Rotating before bounding: the transverse-field Ising model on two triangles that share a side

Each site has a spin ½ with Pauli matrices X, Y, Z, and a string is a product of these. Enclose the lowest eigenvalue E₀ of
  (a) H = Z₁Z₂ + Z₁Z₃ + Z₂Z₃ + Z₂Z₄ + Z₃Z₄ − 4X₁ − 4X₂ − 4X₃ − 4X₄
  (b) H = −Z₁Z₂ − Z₁Z₃ − Z₂Z₃ − Z₂Z₄ − Z₃Z₄ − 3X₁ − 3X₂ − 3X₃ − 3X₄
  (c) H = −3Z₁Z₂ − 3Z₁Z₃ + 2Z₂Z₃ + 2Z₂Z₄ + 2Z₃Z₄ − 4X₁ − 5X₂ − 5X₃ − 5X₄

Bounds, including intermediate ones, are rounded outwards (lower ones down, upper ones up). Percentages come from the rounded numbers as printed.

(a) A sum Σ aP of mutually anticommuting strings squares to Σ a², so it is at least −√(Σ a²). Splitting the terms into such groups,
  −4X₁ + Z₁Z₂ ≥ −√(16 + 1) = −√17
  −4X₂ + Z₂Z₃ ≥ −√(16 + 1) = −√17
  −4X₃ + Z₁Z₃ ≥ −√(16 + 1) = −√17
  −4X₄ + Z₂Z₄ ≥ −√(16 + 1) = −√17
  Z₃Z₄ ≥ −1
and E₀ ≥ −1 − 4√17 ≥ −17.4925.

A unitary U = exp(iθG/2) keeps the spectrum but changes this bound, so G and θ can be chosen to improve it. A string P that anticommutes with G becomes U†PU = cP + i·sPG, where c = cos θ and s = sin θ. G = Y₁Z₃ with c = 0.96, s = −0.28 sends
  Z₁Z₂ → 0.96Z₁Z₂ − 0.28X₁Z₂Z₃, Z₁Z₃ → 0.96Z₁Z₃ − 0.28X₁, −4X₁ → −3.84X₁ − 1.12Z₁Z₃, −4X₃ → −3.84X₃ + 1.12Y₁Y₃
and gives H′ = 0.96Z₁Z₂ − 0.28X₁Z₂Z₃ − 0.16Z₁Z₃ − 4.12X₁ + Z₂Z₃ + Z₂Z₄ + Z₃Z₄ − 4X₂ − 3.84X₃ + 1.12Y₁Y₃ − 4X₄.

Grouping again,
  −4.12X₁ + 0.96Z₁Z₂ + 1.12Y₁Y₃ ≥ −4.377
  −4X₂ + Z₂Z₃ ≥ −4.124
  −3.84X₃ + Z₃Z₄ ≥ −3.969
  −0.16Z₁Z₃ − 0.28X₁Z₂Z₃ ≥ −0.323
  −4X₄ + Z₂Z₄ ≥ −4.124
so E₀ ≥ −16.917.

For an upper bound, use the rotated H and take the state with X₁ = X₂ = X₃ = X₄ = 1. Only products of the fixed strings have nonzero means, so ⟨Z₁Z₂⟩ = ⟨X₁Z₂Z₃⟩ = ⟨Z₁Z₃⟩ = ⟨Z₂Z₃⟩ = ⟨Z₂Z₄⟩ = ⟨Z₃Z₄⟩ = ⟨Y₁Y₃⟩ = 0. This gives ⟨H′⟩ = −4.12 − 4 − 3.84 − 4 = −15.96.

Hence −16.917 ≤ E₀ ≤ −15.96, a gap of 6.0% of the trial energy's depth below the spectrum's mean (at 0). Numerically (uncertified) E₀ ≈ −16.2728, so the lower bound has 67% of the slack.

(b) Grouping the terms,
  −3X₁ − Z₁Z₂ ≥ −√(9 + 1) = −√10
  −3X₂ − Z₂Z₃ ≥ −√(9 + 1) = −√10
  −3X₃ − Z₁Z₃ ≥ −√(9 + 1) = −√10
  −3X₄ − Z₂Z₄ ≥ −√(9 + 1) = −√10
  −Z₃Z₄ ≥ −1
and E₀ ≥ −1 − 4√10 ≥ −13.6492.

G = Y₁Z₃ with c = 0.96, s = 0.28 sends
  −Z₁Z₂ → −0.96Z₁Z₂ − 0.28X₁Z₂Z₃, −Z₁Z₃ → −0.96Z₁Z₃ − 0.28X₁, −3X₁ → −2.88X₁ + 0.84Z₁Z₃, −3X₃ → −2.88X₃ − 0.84Y₁Y₃
and gives H′ = −0.96Z₁Z₂ − 0.28X₁Z₂Z₃ − 0.12Z₁Z₃ − 3.16X₁ − Z₂Z₃ − Z₂Z₄ − Z₃Z₄ − 3X₂ − 2.88X₃ − 0.84Y₁Y₃ − 3X₄.

Grouping again,
  −3.16X₁ − 0.96Z₁Z₂ − 0.84Y₁Y₃ ≥ −3.408
  −3X₂ − Z₂Z₃ ≥ −3.163
  −2.88X₃ − Z₃Z₄ ≥ −3.049
  −0.12Z₁Z₃ − 0.28X₁Z₂Z₃ ≥ −0.305
  −3X₄ − Z₂Z₄ ≥ −3.163
so E₀ ≥ −13.088.

For an upper bound, use the original H and take these blocks side by side (unnormalized, with Z = 1 on ↑):
  3|↑↑↑⟩ + 2|↑↑↓⟩ + 2|↑↓↑⟩ + 2|↑↓↓⟩ + 2|↓↑↑⟩ + 2|↓↑↓⟩ + 2|↓↓↑⟩ + 3|↓↓↓⟩ on sites 1, 2 and 3, with ⟨X₁⟩ = ⟨X₂⟩ = ⟨X₃⟩ = 20/21, ⟨Z₂⟩ = ⟨Z₃⟩ = 0, ⟨Z₁Z₂⟩ = ⟨Z₁Z₃⟩ = ⟨Z₂Z₃⟩ = 5/21
  |↑⟩ + |↓⟩ on site 4, with ⟨X₄⟩ = 1, ⟨Z₄⟩ = 0
A term's mean is the product of its parts' means in the blocks. This gives ⟨H⟩ = −5/21 − 5/21 − 5/21 − 3·(20/21) − 3·(20/21) − 3·(20/21) − 3 = −86/7 ≤ −12.2857.

Hence −13.088 ≤ E₀ ≤ −12.2857, a gap of 6.5% of the trial energy's depth below the spectrum's mean (at 0). Numerically E₀ ≈ −12.5164, so the lower bound has 71% of the slack.

(c) Grouping the terms,
  −4X₁ − 3Z₁Z₂ ≥ −√(16 + 9) = −5
  −5X₂ + 2Z₂Z₃ ≥ −√(25 + 4) = −√29
  −5X₃ − 3Z₁Z₃ ≥ −√(25 + 9) = −√34
  −5X₄ + 2Z₂Z₄ ≥ −√(25 + 4) = −√29
  2Z₃Z₄ ≥ −2
and E₀ ≥ −7 − 2√29 − √34 ≥ −23.6013.

G = Z₁Y₂ with c = 0.6, s = −0.8 sends
  −3Z₁Z₂ → −1.8Z₁Z₂ + 2.4X₂, 2Z₂Z₃ → 1.2Z₂Z₃ − 1.6Z₁X₂Z₃, 2Z₂Z₄ → 1.2Z₂Z₄ − 1.6Z₁X₂Z₄, −4X₁ → −2.4X₁ + 3.2Y₁Y₂, −5X₂ → −3X₂ − 4Z₁Z₂
and gives H′ = −5.8Z₁Z₂ − 0.6X₂ − 3Z₁Z₃ + 1.2Z₂Z₃ − 1.6Z₁X₂Z₃ + 1.2Z₂Z₄ − 1.6Z₁X₂Z₄ + 2Z₃Z₄ − 2.4X₁ + 3.2Y₁Y₂ − 5X₃ − 5X₄.
G = Z₃Y₄ with c = 0.96, s = −0.28 sends
  1.2Z₂Z₄ → 1.152Z₂Z₄ − 0.336Z₂Z₃X₄, −1.6Z₁X₂Z₄ → −1.536Z₁X₂Z₄ + 0.448Z₁X₂Z₃X₄, 2Z₃Z₄ → 1.92Z₃Z₄ − 0.56X₄, −5X₃ → −4.8X₃ + 1.4Y₃Y₄, −5X₄ → −4.8X₄ − 1.4Z₃Z₄
and gives H″ = −5.8Z₁Z₂ − 0.6X₂ − 3Z₁Z₃ + 1.2Z₂Z₃ − 1.6Z₁X₂Z₃ + 1.152Z₂Z₄ − 0.336Z₂Z₃X₄ − 1.536Z₁X₂Z₄ + 0.448Z₁X₂Z₃X₄ + 0.52Z₃Z₄ − 5.36X₄ − 2.4X₁ + 3.2Y₁Y₂ − 4.8X₃ + 1.4Y₃Y₄.

Grouping again,
  −2.4X₁ − 5.8Z₁Z₂ − 1.6Z₁X₂Z₃ ≥ −6.478
  −0.6X₂ + 3.2Y₁Y₂ + 1.2Z₂Z₃ ≥ −3.47
  −4.8X₃ − 3Z₁Z₃ ≥ −5.661
  −5.36X₄ − 1.536Z₁X₂Z₄ + 1.152Z₂Z₄ + 1.4Y₃Y₄ ≥ −5.864
  0.448Z₁X₂Z₃X₄ − 0.336Z₂Z₃X₄ + 0.52Z₃Z₄ ≥ −0.765
so E₀ ≥ −22.238.

For an upper bound, use the original H and start from the state with X₁ = X₂ = X₃ = X₄ = 1. Apply U in turn for
  G = Y₁Z₂, c₁ = 24/25, s₁ = 7/25
  G = Y₁Z₃, c₂ = 24/25, s₂ = 7/25
  G = Z₃Y₄, c₃ = 40/41, s₃ = −9/41
  G = Z₂Y₄, c₄ = 40/41, s₄ = −9/41
Only products of the fixed strings have nonzero means in the starting state, so ⟨Z₁Z₂⟩ = s₁c₂ = 168/625, ⟨Z₁Z₃⟩ = c₁s₂ = 168/625, ⟨Z₂Z₃⟩ = 0, ⟨Z₂Z₄⟩ = c₃s₄ = −360/1681, ⟨Z₃Z₄⟩ = s₃c₄ = −360/1681, ⟨X₁⟩ = c₁c₂ = 576/625, ⟨X₂⟩ = c₁c₄ = 192/205, ⟨X₃⟩ = c₂c₃ = 192/205, ⟨X₄⟩ = c₃c₄ = 1600/1681. This gives ⟨H⟩ = −3·(168/625) − 3·(168/625) + 2·(−360/1681) + 2·(−360/1681) − 4·(576/625) − 5·(192/205) − 5·(192/205) − 5·(1600/1681) ≤ −20.2807.

Hence −22.238 ≤ E₀ ≤ −20.2807, a gap of 9.7% of the trial energy's depth below the spectrum's mean (at 0). Numerically E₀ ≈ −20.3057, so the lower bound has 99% of the slack.